A sum of squares for two coupled anharmonic coordinates

(a) A particle in two dimensions has H = −∇² + V with V = x⁴/4 + x³y/4 + 9x²y² + 2y⁴ + x²/2 (ħ²/2m = 1). E₀ is its lowest energy. Enclose E₀ between a sum of squares and a Gaussian.
(b) As in (a), with V = x⁴ + x³y/4 + 9x²y² + 2y⁴ + x²/2.
(c) As in (a), with V = 2x⁴ + x³y/4 + 9x²y² + 2y⁴ + x²/2.

Bounds are rounded outwards (lower ones down, upper ones up). Gaps and percentages come from the rounded numbers as printed.

(a) For any real vector field W, H = ΣAᵢ†Aᵢ + U with Aᵢ = ∂ᵢ + Wᵢ and U = V + div W − |W|². So E₀ ≥ min U.

W = (x, y) has div W = 2 and |W|² = x² + y², so
  U = x⁴/4 + x³y/4 + 9x²y² + 2y⁴ − x²/2 − y² + 2
    = (1/4)(x² + xy/2 + 2y² − 1)² + (y² − xy/4)² + (63/8)(xy + 1/63)² + 881/504
and E₀ ≥ 881/504 > 1.74.

W = (x, 4y/3) has div W = 7/3 and |W|² = x² + 16y²/9, so
  U = x⁴/4 + x³y/4 + 9x²y² + 2y⁴ − x²/2 − 16y²/9 + 7/3
    = (1/4)(x² + xy/2 + 2y² − 1)² + (−xy/4 + y² − 7/18)² + (63/8)(xy + 2/567)² + 9859/5103
and E₀ ≥ 9859/5103 > 1.93.

Upper bound. Let ψ² be Gaussian with covariance C = [[α, κ], [κ, β]] and mean 0, so that its kinetic energy is tr C⁻¹/4. Here ⟨V⟩ = 3α²/4 + 3ακ/4 + 9αβ + 18κ² + 6β² + α/2. With α = 1/4, β = 1/4 and κ = 0, E₀ ≤ (1 + 1) + (3/64 + 9/16 + 3/8 + 1/8) = 199/64 < 3.11.

So 1.93 ≤ E₀ ≤ 3.11, a gap of 39% of the zero-point energy. Numerically (uncertified) E₀ ≈ 3.002. On the same scale the lower bounds 1.74 and 1.93 miss it by 42% and 36%, and the upper by 3.6%.

(b) W = (3x/2, 3y/2) has div W = 3 and |W|² = 9x²/4 + 9y²/4, so
  U = x⁴ + x³y/4 + 9x²y² + 2y⁴ − 7x²/4 − 9y²/4 + 3
    = (x² + xy/8 + 11y²/8 − 7/8)² + (7/64)(−11xy/7 + y² − 3/7)² + (167/28)(xy + 1/167)² + y²/4 + 1479/668
and E₀ ≥ 1479/668 > 2.21.

Upper bound. Here ⟨V⟩ = 3α² + 3ακ/4 + 9αβ + 18κ² + 6β² + α/2. With α = 1/4, β = 1/4 and κ = 0, E₀ ≤ (1 + 1) + (3/16 + 9/16 + 3/8 + 1/8) = 13/4 = 3.25.

So 2.21 ≤ E₀ ≤ 3.25, a gap of 33% of the zero-point energy. Numerically (uncertified) E₀ ≈ 3.176. On the same scale the lower bound misses it by 30%, and the upper by 2.3%.

(c) W = (3x/2, 3y/2) has div W = 3 and |W|² = 9x²/4 + 9y²/4, so
  U = 2x⁴ + x³y/4 + 9x²y² + 2y⁴ − 7x²/4 − 9y²/4 + 3
    = 2(x² + xy/16 + 7y²/8 − 7/16)² + (15/32)(−7xy/30 + y² − 23/30)² + (82/15)(xy − 7/1312)² + 49153/20992
and E₀ ≥ 49153/20992 > 2.34.

W = (9x/5, 8y/5) has div W = 17/5 and |W|² = 81x²/25 + 64y²/25, so
  U = 2x⁴ + x³y/4 + 9x²y² + 2y⁴ − 137x²/50 − 64y²/25 + 17/5
    = 2(x² + xy/16 + 19y²/20 − 137/200)² + (39/200)(−95xy/156 + y² + 43/390)² + (7987/1560)(xy + 22/1141)² + 50067/20375
and E₀ ≥ 50067/20375 > 2.45.

Upper bound. Here ⟨V⟩ = 6α² + 3ακ/4 + 9αβ + 18κ² + 6β² + α/2. With α = 1/4, β = 1/4 and κ = 0, E₀ ≤ (1 + 1) + (3/8 + 9/16 + 3/8 + 1/8) = 55/16 < 3.44.

So 2.45 ≤ E₀ ≤ 3.44, a gap of 30% of the zero-point energy. Numerically (uncertified) E₀ ≈ 3.343. On the same scale the lower bounds 2.34 and 2.45 miss it by 30% and 27%, and the upper by 2.9%.